A trapped atom with Weyl spin–orbit coupling

A spin-½ particle in three continuum dimensions has H = ½p² + ½r² + 0.75σ·p + 0.1σ·L, with Pauli matrices σ and ħ = m = 1. Enclose E, the third level of total angular momentum J = 3/2.

Bounds, including intermediate ones, are rounded outwards (lower ones down, upper ones up). Relative gaps and percentages come from the printed numbers.

The oscillator states (n, ℓ) in this sector have ℓ = 1 or 2, and energy 2n + ℓ + 3/2. On them σ·L = 1 and −3. The term in σ·p joins (n, 1) to (n, 2), with the squared element 0.5625(n + 5/2), and (n, 2) to (n + 1, 1), with 0.5625(n + 1). The sector is a chain with energies aᵢ and bonds bᵢ from i to i + 1:
i | n, ℓ | aᵢ | bᵢ²
0 | 0, 1 | 2.6 | 45/32
1 | 0, 2 | 3.2 | 0.5625
2 | 1, 1 | 4.6 | 63/32
3 | 1, 2 | 5.2 | 1.125
4 | 2, 1 | 6.6 | 81/32
5 | 2, 2 | 7.2 | 1.6875
6 | 3, 1 | 8.6 | 99/32
7 | 3, 2 | 9.2 | 2.25
8 | 4, 1 | 10.6 | 3.65625
9 | 4, 2 | 11.2 | 2.8125
10 | 5, 1 | 12.6 | 4.21875
11 | 5, 2 | 13.2 | 3.375

Cutting the chain gives upper bounds. For lower bounds, Cauchy–Schwarz trades each bond b of the tail for shifts −w and −b²/w of its two sites. If the tail then stays above ε, there are at most as many levels below ε as negative pivots dᵢ = aᵢ − ε − bᵢ²/dᵢ₊₁.

Keep 5 sites, with w alternating between 1 and 0.5 from b₄ on. Site 5 becomes 7.2 − 0.5 − (81/32)/1 ≥ 4.168, and site 6 becomes 8.6 − 1 − 1.6875/0.5 ≥ 4.225. Every two sites these rise by 1.4 and 0.88. At ε = 4.168:
  d₄ = 2.432 − 1 ≈ 1.432
  d₃ = 1.032 − 1.125/1.432 ≈ 0.246385
  d₂ = 0.432 − (63/32)/0.246385 ≈ −7.5585
  d₁ = −0.968 + 0.5625/7.5585 ≈ −0.89358
  d₀ = −1.568 + (45/32)/0.89358 ≈ 0.0057
With two negative pivots, E ≥ 4.168. The plain cut at ε = 4.225 has
  d₄ = 2.375
  d₃ = 0.975 − 1.125/2.375 ≈ 0.501316
  d₂ = 0.375 − (63/32)/0.501316 ≈ −3.5522
  d₁ = −1.025 + 0.5625/3.5522 ≈ −0.86665
  d₀ = −1.625 + (45/32)/0.86665 ≈ −0.0024
With three negative pivots, E ≤ 4.225.

Keep 10 sites, with w alternating between 0.36 and 0.49 from b₉ on. Site 10 becomes 12.6 − 0.49 − 2.8125/0.36 ≥ 4.29750000, and site 11 becomes 13.2 − 0.36 − 4.21875/0.49 ≥ 4.23030612. Every two sites these rise by 0.44 and 0.85. At ε = 4.17116523:
  d₉ = 7.02883477 − 0.36 ≈ 6.669
  d₈ = 6.42883477 − 3.65625/6.669 ≈ 5.8806
  d₇ = 5.02883477 − 2.25/5.8806 ≈ 4.64622
  d₆ = 4.42883477 − (99/32)/4.64622 ≈ 3.762971
  d₅ = 3.02883477 − 1.6875/3.762971 ≈ 2.5803859
  d₄ = 2.42883477 − (81/32)/2.5803859 ≈ 1.447876844
  d₃ = 1.02883477 − 1.125/1.447876844 ≈ 0.2518349826
  d₂ = 0.42883477 − (63/32)/0.2518349826 ≈ −7.38878445
  d₁ = −0.97116523 + 0.5625/7.38878445 ≈ −0.8950363344
  d₀ = −1.57116523 + (45/32)/0.8950363344 ≈ 0.000000036
With two negative pivots, E ≥ 4.17116523. The plain cut at ε = 4.17116619 has
  d₉ = 7.02883381
  d₈ = 6.42883381 − 3.65625/7.0288338 ≈ 5.90865506
  d₇ = 5.02883381 − 2.25/5.90865506 ≈ 4.648036492
  d₆ = 4.42883381 − (99/32)/4.648036492 ≈ 3.7632301717
  d₅ = 3.02883381 − 1.6875/3.7632301717 ≈ 2.5804158491
  d₄ = 2.42883381 − (81/32)/2.5804158491 ≈ 1.4478872696
  d₃ = 1.02883381 − 1.125/1.4478872696 ≈ 0.2518396174
  d₂ = 0.42883381 − (63/32)/0.2518396174 ≈ −7.38864154
  d₁ = −0.97116619 + 0.5625/7.38864154 ≈ −0.895035822
  d₀ = −1.57116619 + (45/32)/0.895035822 ≈ −0.000000025
With three negative pivots, E ≤ 4.17116619.

In exact arithmetic, with gaps relative to the oscillator energy 1:
sites | first w | lower | upper | relative gap | seconds
3 | 1.8 | 3.3 | 5.1 | 1.8 | 0.03
4 | 0.91 | 4.14 | 4.32 | 0.18 | 0.04
5 | 1 | 4.168 | 4.225 | 0.057 | 0.04
6 | 0.47 | 4.170 | 4.183 | 0.013 | 0.04
8 | 0.39 | 4.17116 | 4.17135 | 1.9e-4 | 0.04
10 | 0.36 | 4.17116523 | 4.17116619 | 9.6e-7 | 0.04
12 | 0.34 | 4.1711652558 | 4.1711652582 | 2.4e-9 | 0.04

The eigenstate's weights on sites 0 to 9 are about 0.2655, 0.4660, 0.0048, 0.1491, 0.0800, 0.0304, 0.0036, 5.2e-4, 3.4e-5 and 2.8e-6 (uncertified). Second-order perturbation theory from site 2 gives 4.6 + 0.5625/1.4 − (63/32)/0.6 ≈ 1.721, which is below the best lower bound by 245% of 1.

The lowest level at four values of J:
J | without σ·p | lower | upper
1/2 | 1.5 | 0.81606 | 0.81607
3/2 | 2.6 | 1.58422 | 1.58423
5/2 | 3.7 | 2.38519 | 2.38520
7/2 | 4.8 | 3.20585 | 3.20586
Of these, J = 1/2 is the lowest.